Laser alignment of 3-methylenecyclopentene at 50 GW/cm²

Treat 3-methylenecyclopentene (SMILES C=C1C=CCC1) as a rigid rotor with polarizabilities 15.48, 10.16 and 7.38 Å³ along its principal axes of inertia a, b and c (B3LYP/def2-SVPD), in a linearly polarized, nonresonant laser. With no angular momentum about the polarization, a state is a function of the polarization's direction n = (x, y, z) in that frame. In GHz, with L = −i n×∇ on the unit sphere, rounded rotational constants, a coupling of 0.3163 per Å³·GW/cm² and an isotropic shift dropped,

H = 7.28 L_x² + 3.44 L_y² + 2.4 L_z² − 128x² − 44y².

Ignoring nuclear spin, bound the ground level E, the distance δ to the lowest level that is odd under n → −n, and the alignment ⟨x²⟩. All claims are about this model, not about experiment.

Bounds, including derived ones, are rounded outwards (lower ones down, upper ones up). Percentages come from the printed numbers.

Write X = x², Y = y² and Z = z², so that X + Y + Z = 1. Since ‖(iL_x − w·yz)ψ‖² ≥ 0, L_x² ≥ w(Z − Y) − w²YZ for any real w, and cyclically for the other axes. The choices w = (−0.68, 5.49, −5.4) give

7.28 L_x² ≥ −4.9504(Z − Y) − 3.366272YZ,
3.44 L_y² ≥ 18.8856(X − Z) − 103.681944ZX,
2.4 L_z² ≥ −12.96(Y − X) − 69.984XY,

so H ≥ U ≈ −96.154X − 52.01Y − 23.836Z − 3.366YZ − 103.682ZX − 69.984XY. A quadratic on a triangle is lowest at a corner, or at a stationary point of an edge or of the inside. The corners give −96.154, −52.010 and −23.836, and the stationary points −98.526 at (0.849, 0, 0.151) and −98.539 at (0.815, 0.185, 0). Hence E ≥ −98.54, where the potential alone gives −128.

The table shows what each square is worth, with the other w's optimized again. If the w's add to zero, U is the local energy of the exponential of a quadratic form, as in Barta's method. Slack is the distance to the best upper bound below, −95.904395298, relative to the zero-point energy 32.1.

choice | bound | slack
all three free | −98.54 | 8.2%
sum zero: (−0.29, 5.6, −5.31) | −98.56 | 8.3%
without 7.28 L_x² | −98.58 | 8.3%
without 3.44 L_y² | −112.0 | 50%
without 2.4 L_z² | −106.4 | 33%

Here the third free parameter gains almost nothing over Barta's form.

From above, |x|⁵ has ⟨x²⟩ = 11/13 and energy 5.84·25/9 − 128·11/13 − 44/13, so E ≤ −95.47, too high by 1.4% of the zero-point energy. To converge, keep the spherical harmonics of one parity up to degree J (Ritz's upper bound), and among the rest replace the potential by −128. That lowers H and leaves only degree J + 2 coupled, while higher degrees lie above 2.4(J + 4)(J + 5) − 128.

J (even, odd) | E | odd level | δ | time
0, 1 | [−126, −57] | [−115, −79] | [−58, 47] | 10 ms
2, 3 | [−104, −90] | [−97.5, −94.2] | [−8, 10] | 10 ms
4, 5 | [−96.12, −95.54] | [−95.913, −95.825] | [−0.38, 0.30] | 10 ms
6, 7 | [−95.907, −95.896] | [−95.8876, −95.8864] | [0.008, 0.021] | 20 ms
8, 9 | [−95.904409, −95.904319] | [−95.8873603, −95.8873539] | [0.016958, 0.017056] | 30 ms
10, 11 | [−95.90439535, −95.90439496] | [−95.887359409, −95.887359386] | [0.0170355, 0.0170360] | 30 ms
12, 13 | [−95.904395303, −95.904395298] | [−95.887359408, −95.887359403] | [0.0170358, 0.0170359] | 60 ms

This passes the three squares at J = 4. Without the laser δ would be 5.84, so it is now 0.0029 of that. E is concave in the coefficient 128 of −x², with slope −⟨x²⟩. It is at least −95.07297 at 127 and −96.73669 at 129, and at most −95.90439 midway. So (−95.07297 + 95.90439)/1 ≤ ⟨x²⟩ ≤ (−95.90439 + 96.73669)/1, and the a axis of 3-methylenecyclopentene has 0.83142 ≤ ⟨x²⟩ ≤ 0.83230. The last Ritz state has means (0.832, 0.086, 0.082) for (X, Y, Z), uncertified.

Gaps and ratios use the printed bounds unless stated. Intermediate decimals and uncertified values are each rounded from full precision.